Free energy of the three-species Widom–Rowlinson gas on the bilayer Lieb lattice

The infinite bilayer Lieb lattice has sites A to F in each cell (x,y). The bonds are A–B, A–C, A–C(−1,0), A–E, A–E(0,−1), B–D, B–D(−1,0), B–F, B–F(0,−1), C–D, E–F and their translates, where a bare letter means cell 0. Each site is empty (0, with n = 0) or holds a particle a, b or c (n = 1). cᵢⱼ is 1 for two particles of different species and otherwise 0. The Boltzmann weight has a factor (1 − cᵢⱼ) for each bond and 2^nᵢ for each site. Z sums these weights on a box of N sites with free boundaries. Bound p = lim (ln Z)/N, which is −βf per site.

Bounds are rounded outwards (lower ones down, upper ones up). Gaps and percentages come from the printed numbers.

Give the states 0, a, b, c independent probabilities (1/7, 2/7, 2/7, 2/7) on A, D and F; (1, 0, 0, 0) on B, C and E, which breaks no exclusion. By Gibbs–Bogoliubov, p is at least any state's entropy plus its mean log weight, here 0.6759 + (3/7) ln 2, so p ≥ 0.9729.

Order the sites by y, then x, then letter, and write the weight as a product of one factor W per site, which depends on that site and on a few earlier ones, its shield. Summing over the last site turns its W into a number R(shield), and so on backwards, so each site multiplies Z by between min R and max R. Moving a positive factor from some sites in one W to their translates in another leaves p unchanged, and can make R more even. Each site is numbered 0, and its shield 1, 2, … is the first k of its list, but always includes those before the semicolon, with which it interacts.
A: C(−1,0), E(0,−1); D(−1,0), F(0,−1), E(1,−1), F(1,−1), E(−1,0)
B: A, D(−1,0), F(0,−1); F(1,−1), E(1,−1), F(−1,0), F(2,−1)
C: A; E(1,−1), B, F(1,−1), E(2,−1), F(2,−1), E(3,−1)
D: C, B; F(1,−1), E(1,−1), F(2,−1), E(2,−1), F(3,−1)
E: A; B, E(−1,0), F(−1,0), E(−2,0), C, E(1,−1)
F: E, B; F(−1,0), E(−1,0), F(−2,0), D, F(1,−1)
Shield states are listed up to permuting the species. States that break an exclusion within the shield cannot occur, and are left out.

With nothing moved, only the sites that interact with site 0 matter.
A: W = (1 − c₀₁)(1 − c₀₂) · 2^n₀, so R(00) = 1 + 3×2 = 7, R(0a) = R(a0) = R(aa) = 1 + 2 = 3, R(ab) = 1.
B: W = (1 − c₀₁)(1 − c₀₂)(1 − c₀₃) · 2^n₀, so R(000) = 1 + 3×2 = 7, R(0ab) = R(a0b) = R(aab) = R(ab0) = R(aba) = R(abb) = R(abc) = 1, and otherwise R = 3.
C: W = (1 − c₀₁) · 2^n₀, so R(0) = 1 + 3×2 = 7, R(a) = 1 + 2 = 3.
D: W = (1 − c₀₁)(1 − c₀₂) · 2^n₀, so R(00) = 1 + 3×2 = 7, R(0a) = R(a0) = R(aa) = 1 + 2 = 3, R(ab) = 1.
E: W = (1 − c₀₁) · 2^n₀, so R(0) = 1 + 3×2 = 7, R(a) = 1 + 2 = 3.
F: W = (1 − c₀₁)(1 − c₀₂) · 2^n₀, so R(00) = 1 + 3×2 = 7, R(0a) = R(a0) = R(aa) = 1 + 2 = 3, R(ab) = 1.
Hence 1 × 1 × 3 × 1 × 3 × 1 ≤ e^(6p) ≤ 7 × 7 × 7 × 7 × 7 × 7, and 0.366 ≤ p ≤ 1.946.

At k = 1, move factors from 1 of A to 0 of C; 2 of B to 0 of D; 3 of B to 0 of F; 1 of C to 0 of A; 2 of D to 0 of B; 1 of E to 0 of A and 2 of F to 0 of B.
A: W = (1 − c₀₁)(1 − c₀₂) · 2^n₀ · (7/5)^n₁ · (4/9)^n₀ · (3/7)^n₀, so R(00) = 1 + 3×8/21 = 15/7, R(0a) = 1 + 8/21 = 29/21, R(a0) = R(aa) = 7/5 + 8/15 = 29/15, R(ab) = 7/5.
B: W = (1 − c₀₁)(1 − c₀₂)(1 − c₀₃) · 2^n₀ · (6/5)^(n₂ + n₃) · (3/8)^(2n₀), so R(000) = 1 + 3×9/32 = 59/32, R(00a) = R(0a0) = R(a0a) = R(aa0) = 6/5 + 27/80 = 123/80, R(0aa) = R(aaa) = 36/25 + 81/200 = 369/200, R(a00) = 1 + 9/32 = 41/32, R(a0b) = R(ab0) = 6/5, and otherwise R = 36/25.
C: W = (1 − c₀₁) · 2^n₀ · (5/7)^n₀ · (9/4)^n₁, so R(0) = 1 + 3×10/7 = 37/7, R(a) = 9/4 + 45/14 = 153/28.
D: W = (1 − c₀₁)(1 − c₀₂) · 2^n₀ · (5/6)^n₀ · (8/3)^n₂, so R(00) = 1 + 3×5/3 = 6, R(0a) = R(aa) = 8/3 + 40/9 = 64/9, R(a0) = R(ab) = 1 + 5/3 = 8/3.
E: W = (1 − c₀₁) · 2^n₀ · (7/3)^n₁, and R = 1 + 3×2 = 7 always.
F: W = (1 − c₀₁)(1 − c₀₂) · 2^n₀ · (5/6)^n₀ · (8/3)^n₂, so R(00) = 1 + 3×5/3 = 6, R(0a) = R(aa) = 8/3 + 40/9 = 64/9, R(a0) = R(ab) = 1 + 5/3 = 8/3.
Hence 29/21 × 6/5 × 37/7 × 8/3 × 7 × 8/3 ≤ e^(6p) ≤ 15/7 × 369/200 × 153/28 × 64/9 × 7 × 64/9, and 1.012 ≤ p ≤ 1.491.

Next, arbitrary moved factors are optimized for each side separately, the lower one by a local search. The upper bound is then the Markov entropy decomposition, which replaces the entropy per site by that of a site given its shield. Gaps are relative to Δ ≈ 1.21, the midpoint of the best bounds.
k | shield states | p ≥ | p ≤ | gap/Δ | time
1 | 34 | 1.142 | 1.400 | 21% | 0.2 s
2 | 39 | 1.158 | 1.316 | 13% | 0.1 s
3 | 78 | 1.170 | 1.252 | 6.8% | 0.2 s
4 | 196 | 1.194 | 1.231 | 3.1% | 0.3 s
5 | 618 | 1.198 | 1.221 | 1.9% | 0.6 s
6 | 1,674 | 1.202 | 1.215 | 1.1% | 2 s
7 | 6,306 | 1.202 | 1.214 | 0.99% | 13 s

The Bethe approximation, 1.1926, lies 0.78% of Δ below the best lower bound. At k = 4, the upper bound is 1.946 with nothing moved, 1.400 with one-site factors, 1.245 with pairs and 1.231 with triples, as with all factors.

The local distribution that attains the k = 7 upper bound has, uncertified, ⟨nᵢ⟩ = 0.538, against 0.429 in the product state. With the weight 2^(nᵢ) changed to w^(nᵢ), the bounds on p are these.
w | product state ≥ | k = 4 ≥ | k = 4 ≤
5/4 | 0.778 | 0.971 | 0.990
3/2 | 0.852 | 1.055 | 1.079
5/3 | 0.895 | 1.104 | 1.133
2 | 0.972 | 1.194 | 1.231
5/2 | 1.070 | 1.308 | 1.360
3 | 1.151 | 1.406 | 1.473
5 | 1.791 | 1.791 | 1.834